A sum of squares for an Ising–XXZ model on a triangle

Each site has a spin ½ with Pauli matrices X, Y, Z, and a string is a product of these. Enclose the lowest eigenvalue E₀ of
  (a) H = 3Z₁Z₂ + 3Z₁Z₃ + 3Z₂Z₃ + 2X₂X₃ + 2Y₂Y₃
  (b) H = −3Z₁Z₂ − 3Z₁Z₃ − 3Z₂Z₃ + 2X₁X₂ + 2Y₁Y₂
  (c) H = −Z₁Z₂ − Z₁Z₃ − Z₂Z₃ + 4X₁X₃ + 4Y₁Y₃

(a) Giving each term its own lowest eigenvalue, E₀ ≥ −13. The aim is to write the energy as a constant plus squares A†A, whose means cannot be negative. H is unchanged by the site permutation (2 3). Average the ground state over the group that this generates, and write ≃ between operators that then have equal means. Then H ≃ 6Z₁Z₂ + 3Z₂Z₃ + 2X₂X₃ + 2Y₂Y₃. In A†A, two strings with real coefficients leave a cross term only if they commute, and a relative factor i reverses that. Take
  A₁ = X₂X₃ − Y₂Y₃ − iZ₁Y₂X₃ − iZ₁X₂Y₃
    A₁†A₁ = 4 + 4Z₂Z₃ + 4Z₁Z₂ + 4Z₁Z₃ ≃ 4 + 4Z₂Z₃ + 8Z₁Z₂
Let W = 3A₁†A₁, and compare it with the energy term by term:
operator | coefficient in W | in 4H
Z₁Z₂ | 3·8 = 24 | 24
Z₂Z₃ | 3·4 = 12 | 12
X₂X₃ | 0 | 8
Y₂Y₃ | 0 | 8
1 | 3·4 = 12 | 0
So 4H ≃ W − 12 + 8X₂X₃ + 8Y₂Y₃. As ⟨W⟩ ≥ 0 and no string's mean exceeds 1 in size, E₀ ≥ (−12 − 8 − 8)/4 = −7.

For an upper bound, take the state (unnormalized, with Z = 1 on ↑):
  |↓↑↓⟩ − |↓↓↑⟩ on sites 1, 2 and 3, with ⟨Z₁Z₂⟩ = ⟨Z₁Z₃⟩ = 0, ⟨X₂X₃⟩ = ⟨Y₂Y₃⟩ = ⟨Z₂Z₃⟩ = −1
This gives ⟨H⟩ = 3·(−1) + 2·(−1) + 2·(−1) = −7. The bounds meet, so E₀ = −7.

(b) Term by term, E₀ ≥ −13. H is unchanged by the site permutation (1 2). Average the ground state over the group that this generates, and write ≃ between operators that then have equal means. Then H ≃ −3Z₁Z₂ − 6Z₁Z₃ + 2X₁X₂ + 2Y₁Y₂. Take
  A₁ = 1 − Z₁Z₂ + X₁X₂ + Y₁Y₂
    A₁² = 4 − 4Z₁Z₂ + 4X₁X₂ + 4Y₁Y₂
Let W = A₁²:
operator | in W | in 2H
Z₁Z₂ | −4 | −6
Z₁Z₃ | 0 | −12
X₁X₂ | 4 | 4
Y₁Y₂ | 4 | 4
1 | 4 | 0
So 2H ≃ W − 4 − 2Z₁Z₂ − 12Z₁Z₃. Thus E₀ ≥ (−4 − 2 − 12)/2 = −9.

For an upper bound, take the state:
  |↑↑↑⟩ on sites 1, 2 and 3, with ⟨X₁X₂⟩ = ⟨Y₁Y₂⟩ = 0, ⟨Z₁Z₂⟩ = ⟨Z₁Z₃⟩ = ⟨Z₂Z₃⟩ = 1
This gives ⟨H⟩ = −3 − 3 − 3 = −9. The bounds meet, so E₀ = −9.

(c) Term by term, E₀ ≥ −11. H is unchanged by the site permutation (1 3). Average the ground state over the group that this generates, and write ≃ between operators that then have equal means. Then H ≃ −2Z₁Z₂ − Z₁Z₃ + 4X₁X₃ + 4Y₁Y₃. Take
  A₁ = 1 + Z₁Z₂ − 3Z₂Z₃ + X₁X₃ + 4iY₁Z₂X₃
    A₁†A₁ = 28 − 6Z₁Z₂ − 6Z₂Z₃ + 10X₁X₃ − 6Z₁Z₃ + 24Y₁Y₃ ≃ 28 − 12Z₁Z₂ + 10X₁X₃ − 6Z₁Z₃ + 24Y₁Y₃
Let W = A₁†A₁:
operator | in W | in 6H
Z₁Z₂ | −12 | −12
Z₁Z₃ | −6 | −6
X₁X₃ | 10 | 24
Y₁Y₃ | 24 | 24
1 | 28 | 0
So 6H ≃ W − 28 + 14X₁X₃. Thus E₀ ≥ (−28 − 14)/6 = −7.

For an upper bound, take the state:
  |↑↓↓⟩ − |↓↓↑⟩ on sites 1, 2 and 3, with ⟨X₁X₃⟩ = ⟨Y₁Y₃⟩ = ⟨Z₁Z₃⟩ = −1, ⟨Z₁Z₂⟩ = ⟨Z₂Z₃⟩ = 0
This gives ⟨H⟩ = 1 + 4·(−1) + 4·(−1) = −7. The bounds meet, so E₀ = −7.